Six neutrons in the 0i13/2 shell with pairing and a quadrupole force: bounds on the lowest I = 12 level

Six neutrons occupy one j = 13/2 orbit, a finite basis of 14 states, as in the simplest model of ¹⁸⁸Pb on a ¹⁸²Pb core. In MeV,
H = −3 n₀ − 0.82 n₂ − 0.44 n₄ + 0.02 n₆ + 0.41 n₈ + 0.48 n₁₀ − 0.05 n₁₂,
where n_J counts the pairs of angular momentum J = 0, 2, …, 12. The pair energies are those of a quadrupole–quadrupole attraction, rounded, with a further 2 MeV of attraction for J = 0. Bound E, the lowest of the eleven levels with total spin I = 12.

Bounds are rounded outwards (lower ones down, upper ones up), and the certificate's collected terms down. Gaps and percentages come from the printed numbers.

⟨H⟩ depends only on the mean n_J ≥ 0, so minimizing it under any conditions that every state obeys bounds E from below. There are 6·5/2 = 15 pairs, so E ≥ 15·(−3) = −45. Written as a sum over pairs, I² fixes X = 6 n₂ + 20 n₄ + 42 n₆ + 72 n₈ + 110 n₁₀ + 156 n₁₂ at I(I + 1) + 6·4·j(j + 1) = 156 + 1170 = 1326. These sum rules give −19.93, at n₀ = 13/2 and n₁₂ = 17/2.

The square of the rank-k multipole operator (k = 2, …, 13) can't be negative. Recoupled into pairs, it is G_k = 6 + 2 Σ R_k(J) n_J ≥ 0, with R_k(J) = −14{13/2 13/2 J; 13/2 13/2 k} (a 6j symbol). With v particles unpaired (the seniority), the quasi-spin Casimir gives n₀ = (6 − v)(10 − v)/28. The levels divide into 1 with v = 2, 3 with v = 4 and 7 with v = 6, so n₀ ≤ 8/7.

Of these 13 inequalities the minimum violates seven. Each step imposes the violated one that raises the bound most. Only the closest runners-up are named, and bounds come from the unrounded minima.
1. G₃ = 6 − (48620 n₀ + 31603 n₂ + 2105 n₄ − 19994 n₆ − 16654 n₈ + 10725 n₁₀ + 17303 n₁₂)/24310 is −13.05 there. Imposing G₃ ≥ 0 gives E ≥ −8.20, at n₀ ≈ 2.65, n₆ ≈ 5.27 and n₁₂ ≈ 7.08. In its place, n₀ ≤ 8/7 would give −8.42, G₁₃ (which was −7.0) would give −8.58 and G₅ (which was −14) would give −9.23.
2. Imposing n₀ ≤ 8/7 gives E ≥ −5.62, at n₀ = 8/7, n₄ ≈ 4.23, n₆ ≈ 2.28 and n₁₂ ≈ 7.34. In its place, G₅ (which was −4.8) would give −6.27, G₁₁ (which was −3.6) would give −6.73 and G₇ (which was −4.0) would give −7.56.
3. G₄ = 6 + (7956 n₀ + 3519 n₂ − 2263 n₄ − 3006 n₆ + 1494 n₈ + 2349 n₁₀ − 3861 n₁₂)/3978 is −2.97 there. Imposing G₄ ≥ 0 gives E ≥ −5.18, at n₀ = 8/7, n₂ ≈ 1.99, n₆ ≈ 4.43, n₈ ≈ 0.381 and n₁₂ ≈ 7.06.
4. G₅ = 6 − (184756 n₀ + 39083 n₂ − 81415 n₄ − 2886 n₆ + 64614 n₈ − 60159 n₁₀ + 73931 n₁₂)/92378 is −2.9 there. Imposing G₅ ≥ 0 gives E ≥ −4.94, at n₀ = 8/7, n₂ ≈ 0.414, n₄ ≈ 3.78, n₆ ≈ 0.797, n₈ ≈ 2.01 and n₁₂ ≈ 6.86.
Now all 13 hold. For a certificate, subtract the conditions with rounded multipliers, collect terms, and give all 15 pairs the lowest coefficient:
H ≥ H − 0.4729 G₃ − 1.983 (8/7 − n₀) − 0.2732 G₄ − 0.0822 G₅ − 0.006865 (X − 1326)
≥ 1.8669 − 0.4532 n₀ − 0.4534 n₂ − 0.4534 n₄ − 0.4534 n₆ − 0.4534 n₈ − 0.2814 n₁₀ − 0.4534 n₁₂
≥ 1.8669 − 15·0.4534 ≥ −4.94.
Leaving out one group at a time, the linear program falls to −8.42 without the odd-rank G_k, to −5.82 without seniority and to −5.62 without the even-rank G_k.

Trial states in this sector bound E from above. The one of seniority 2, with n_J ≈ 1.14, 0.81, 1.04, 1.77, 2.61, 3.30, 4.33, gives E ≤ −2.07. One of greatest G₂, with n_J ≈ 0.59, 0.81, 2.34, 1.89, 1.84, 2.45, 5.08, gives E ≤ −1.73. The best I = 12 vector in 51 determinants (10 ms), with n_J ≈ 1.05, 0.65, 1.61, 1.91, 2.23, 2.76, 4.78, gives E ≤ −2.35. The best vector's excess of 2.59 MeV over −4.94 comes from the certificate's terms (multiplier times value in the unrounded state), led by 0.2732·4.15 for G₄ (44%), 0.4729·1.40 for G₃ (26%), 0.172·2.76 for n₁₀ (18%), 1.983·0.0935 for (8/7 − n₀) (7%) and 0.0822·1.52 for G₅ (5%).

For O of the form a†a†a† (T1) or a†a†a (T2), the three-body terms of O†O + OO† ≥ 0 cancel, which leaves 34 matrix conditions on the n_J, of size ≤ 7. Step 4 violates 21, above all T2 at rank 7/2. That one implies 21 n₀ + 34 n₂ + 37 n₄ + 12 n₆ + 17 n₈ + 135 n₁₀ − 86 n₁₂ ≥ 0, where step 4 has −368, and this cut alone gives −4.11. With all 34, a minimum (uncertified) has n_J ≈ 1.14, 0.30, 2.59, 1.73, 1.59, 2.34, 5.30.
conditions | E ≥ | gap | time
sum rules | −19.93 | 555% | <1 ms
linear program | −4.94 | 82% | 1 ms
+ T1 | −3.94 | 50% | 20 ms
+ T2 | −3.27 | 29% | 50 ms
Gaps to the upper bound are shares of the 3.17 MeV of binding below 0.82, the mean energy of all states. So −3.27 ≤ E ≤ −2.35 MeV, with the lower bound from the T2 row, whose own certificate isn't printed.

Nearby spins have these numbers of levels, two lower bounds and upper bound.
I | levels | linear program | + T1, T2 | E ≤
8 | 13 | −5.52 | −3.89 | −2.42
9 | 10 | −3.98 | −2.33 | −1.38
10 | 12 | −5.25 | −3.61 | −2.45
11 | 8 | −3.69 | −2.03 | −1.27
12 | 11 | −4.94 | −3.27 | −2.35
13 | 7 | −3.34 | −1.67 | −0.34
14 | 8 | −3.15 | −1.47 | −1.01
15 | 5 | −2.93 | −1.25 | 0.12
A further trial vector, of unrestricted spin, puts the ground state at or below −5.65. Run on all 24 possible spins, listed or not, the linear program leaves I = 0, 2, 4 or 6 for it, the least bound among the rest being −5.52 at I = 8. Adding T1 and T2 proves that I = 0, the least bound among the rest being −4.51 at I = 3, where only the linear program was run.